A rank-one comparison for the transverse-field Ising model on a tree of six sites

Each site has a spin ½ with Pauli matrices X, Y, Z, and a string is a product of these. Enclose the lowest eigenvalue E₀ of
  (a) H = 2Z₁Z₂ + 2Z₂Z₃ + Z₃Z₄ + Z₃Z₅ + Z₃Z₆ − 6X₁ − 5X₂ − 6X₃ − 6X₄ − 6X₅ − 6X₆
  (b) H = 2Z₁Z₂ + Z₂Z₃ + 2Z₃Z₄ + 2Z₃Z₅ + 2Z₃Z₆ − 5X₁ − 5X₂ − 6X₃ − 5X₄ − 5X₅ − 5X₆
  (c) H = 2Z₁Z₂ + 2Z₂Z₃ + 2Z₃Z₄ + 2Z₃Z₅ + 2Z₃Z₆ − 3X₁ − 3X₂ − 3X₃ − 3X₄ − 3X₅ − 3X₆

Bounds, including intermediate ones, are rounded outwards (lower ones down, upper ones up). Percentages come from the rounded numbers as printed.

(a) Write H = T + V, with T the field. Flipping all spins changes neither. In the Z basis and in binary order from all up, with the first spin kept up, V = 7, 5, 5, 3, 5, 3, 3, 1, −3, −1, −1, 1, −1, 1, 1, 3, −1, −3, −3, −5, −3, −5, −5, −7, −3, −1, −1, 1, −1, 1, 1, 3. Adding the two minima gives E₀ ≥ −35 − 7 = −42.

By Perron–Frobenius the ground state is even under that flip, and an even excitation of T's ground state φ reverses at least two X's. In the even sector, T's lowest level is −35 and its next is Δ = 2(5 + 6) = 22 higher, so there T ≥ −13 − 22|φ⟩⟨φ|. With D = V + 22.51, this gives H + 35.51 ≥ D − Δ|φ⟩⟨φ|. As D is positive, the right side is nonnegative just when ⟨φ|D⁻¹|φ⟩ ≤ 1/Δ, and φ weights all configurations equally. Counting equal values of V together, 32⟨φ|D⁻¹|φ⟩ is
  1/15.51 + 3/17.51 + 5/19.51 + 7/21.51 + 7/23.51 + 5/25.51 + 3/27.51 + 1/29.51 ≤ 1.4542 ≤ 32/22,
which proves E₀ ≥ −35.51.

For an upper bound, take these blocks side by side (unnormalized, with Z = 1 on ↑):
  4|↑↑↑⟩ + 5|↑↑↓⟩ + 6|↑↓↑⟩ + 5|↑↓↓⟩ + 5|↓↑↑⟩ + 6|↓↑↓⟩ + 5|↓↓↑⟩ + 4|↓↓↓⟩ on sites 1, 2 and 3, with ⟨X₁⟩ = ⟨X₃⟩ = 50/51, ⟨X₂⟩ = 49/51, ⟨Z₃⟩ = 0, ⟨Z₁Z₂⟩ = ⟨Z₂Z₃⟩ = −10/51
  |↑⟩ + |↓⟩ on site 4, with ⟨X₄⟩ = 1, ⟨Z₄⟩ = 0
  |↑⟩ + |↓⟩ on site 5, with ⟨X₅⟩ = 1, ⟨Z₅⟩ = 0
  |↑⟩ + |↓⟩ on site 6, with ⟨X₆⟩ = 1, ⟨Z₆⟩ = 0
A term's mean is the product of its parts' means in the blocks. This gives ⟨H⟩ = 2·(−10/51) + 2·(−10/51) − 6·(50/51) − 5·(49/51) − 6·(50/51) − 6 − 6 − 6 = −601/17 ≤ −35.3529.

Hence −35.51 ≤ E₀ ≤ −35.3529, a gap of 45% of the trial energy's depth below the lowest level of the field alone (at −35). Numerically (uncertified) E₀ ≈ −35.4905, so the upper bound has 88% of the slack.

(b) Now V = 9, 5, 5, 1, 5, 1, 1, −3, −5, −1, −1, 3, −1, 3, 3, 7, 3, −1, −1, −5, −1, −5, −5, −9, −7, −3, −3, 1, −3, 1, 1, 5. Adding the two minima gives E₀ ≥ −31 − 9 = −40.

In the even sector, T's lowest level is −31 and its next is Δ = 2(5 + 5) = 20 higher, so there T ≥ −11 − 20|φ⟩⟨φ|. With D = V + 20.88, this gives H + 31.88 ≥ D − Δ|φ⟩⟨φ|. Then 32⟨φ|D⁻¹|φ⟩ is
  1/11.88 + 1/13.88 + 4/15.88 + 4/17.88 + 6/19.88 + 6/21.88 + 4/23.88 + 4/25.88 + 1/27.88 + 1/29.88 ≤ 1.5993 ≤ 32/20,
which proves E₀ ≥ −31.88.

For an upper bound, take these blocks side by side:
  4|↑↑⟩ + 5|↑↓⟩ + 5|↓↑⟩ + 4|↓↓⟩ on sites 1 and 2, with ⟨X₁⟩ = ⟨X₂⟩ = 40/41, ⟨Z₂⟩ = 0, ⟨Z₁Z₂⟩ = −9/41
  4|↑↑↑⟩ + 5|↑↑↓⟩ + 5|↑↓↑⟩ + 6|↑↓↓⟩ + 6|↓↑↑⟩ + 5|↓↑↓⟩ + 5|↓↓↑⟩ + 4|↓↓↓⟩ on sites 3, 4 and 5, with ⟨X₃⟩ = 49/51, ⟨Z₃⟩ = 0, ⟨X₄⟩ = ⟨X₅⟩ = 50/51, ⟨Z₃Z₄⟩ = ⟨Z₃Z₅⟩ = −10/51
  |↑⟩ + |↓⟩ on site 6, with ⟨X₆⟩ = 1, ⟨Z₆⟩ = 0
This gives ⟨H⟩ = 2·(−9/41) + 2·(−10/51) + 2·(−10/51) − 5·(40/41) − 5·(40/41) − 6·(49/51) − 5·(50/51) − 5·(50/51) − 5 ≤ −31.5480.

Hence −31.88 ≤ E₀ ≤ −31.5480, a gap of 61% of the trial energy's depth below the lowest level of the field alone (at −31). Numerically E₀ ≈ −31.7985, so the upper bound has 75% of the slack.

(c) Now V = 10, 6, 6, 2, 6, 2, 2, −2, −6, −2, −2, 2, −2, 2, 2, 6, 2, −2, −2, −6, −2, −6, −6, −10, −6, −2, −2, 2, −2, 2, 2, 6. Adding the two minima gives E₀ ≥ −18 − 10 = −28.

In the even sector, T's lowest level is −18 and its next is Δ = 2(3 + 3) = 12 higher, so there T ≥ −6 − 12|φ⟩⟨φ|. With D = V + 13.85, this gives H + 19.85 ≥ D − Δ|φ⟩⟨φ|. Then 32⟨φ|D⁻¹|φ⟩ is
  1/3.85 + 5/7.85 + 10/11.85 + 10/15.85 + 5/19.85 + 1/23.85 ≤ 2.6653 ≤ 32/12,
which proves E₀ ≥ −19.85.

For an upper bound, start from the state with X₁ = X₂ = X₃ = X₄ = X₅ = X₆ = 1. With c = cos θ and s = sin θ, U = exp(iθG/2) has U†PU = cP + i·sPG if P anticommutes with G. Apply U in turn for
  G = Z₃Y₆, c₁ = 24/25, s₁ = −7/25
  G = Z₃Y₅, c₂ = 24/25, s₂ = −7/25
  G = Z₃Y₄, c₃ = 24/25, s₃ = −7/25
  G = Y₂Z₃, c₄ = 24/25, s₄ = −7/25
Only products of the fixed strings have nonzero means in the starting state, so ⟨Z₁Z₂⟩ = 0, ⟨Z₂Z₃⟩ = s₄ = −7/25, ⟨Z₃Z₄⟩ = s₃ = −7/25, ⟨Z₃Z₅⟩ = s₂ = −7/25, ⟨Z₃Z₆⟩ = s₁ = −7/25, ⟨X₁⟩ = 1, ⟨X₂⟩ = c₄ = 24/25, ⟨X₃⟩ = c₁c₂c₃c₄ = 331776/390625, ⟨X₄⟩ = c₃ = 24/25, ⟨X₅⟩ = c₂ = 24/25, ⟨X₆⟩ = c₁ = 24/25. This gives ⟨H⟩ = 2·(−7/25) + 2·(−7/25) + 2·(−7/25) + 2·(−7/25) − 3 − 3·(24/25) − 3·(331776/390625) − 3·(24/25) − 3·(24/25) − 3·(24/25) ≤ −19.3080.

Hence −19.85 ≤ E₀ ≤ −19.3080, a gap of 41% of the trial energy's depth below the lowest level of the field alone (at −18). Numerically E₀ ≈ −19.7447, so the upper bound has 81% of the slack.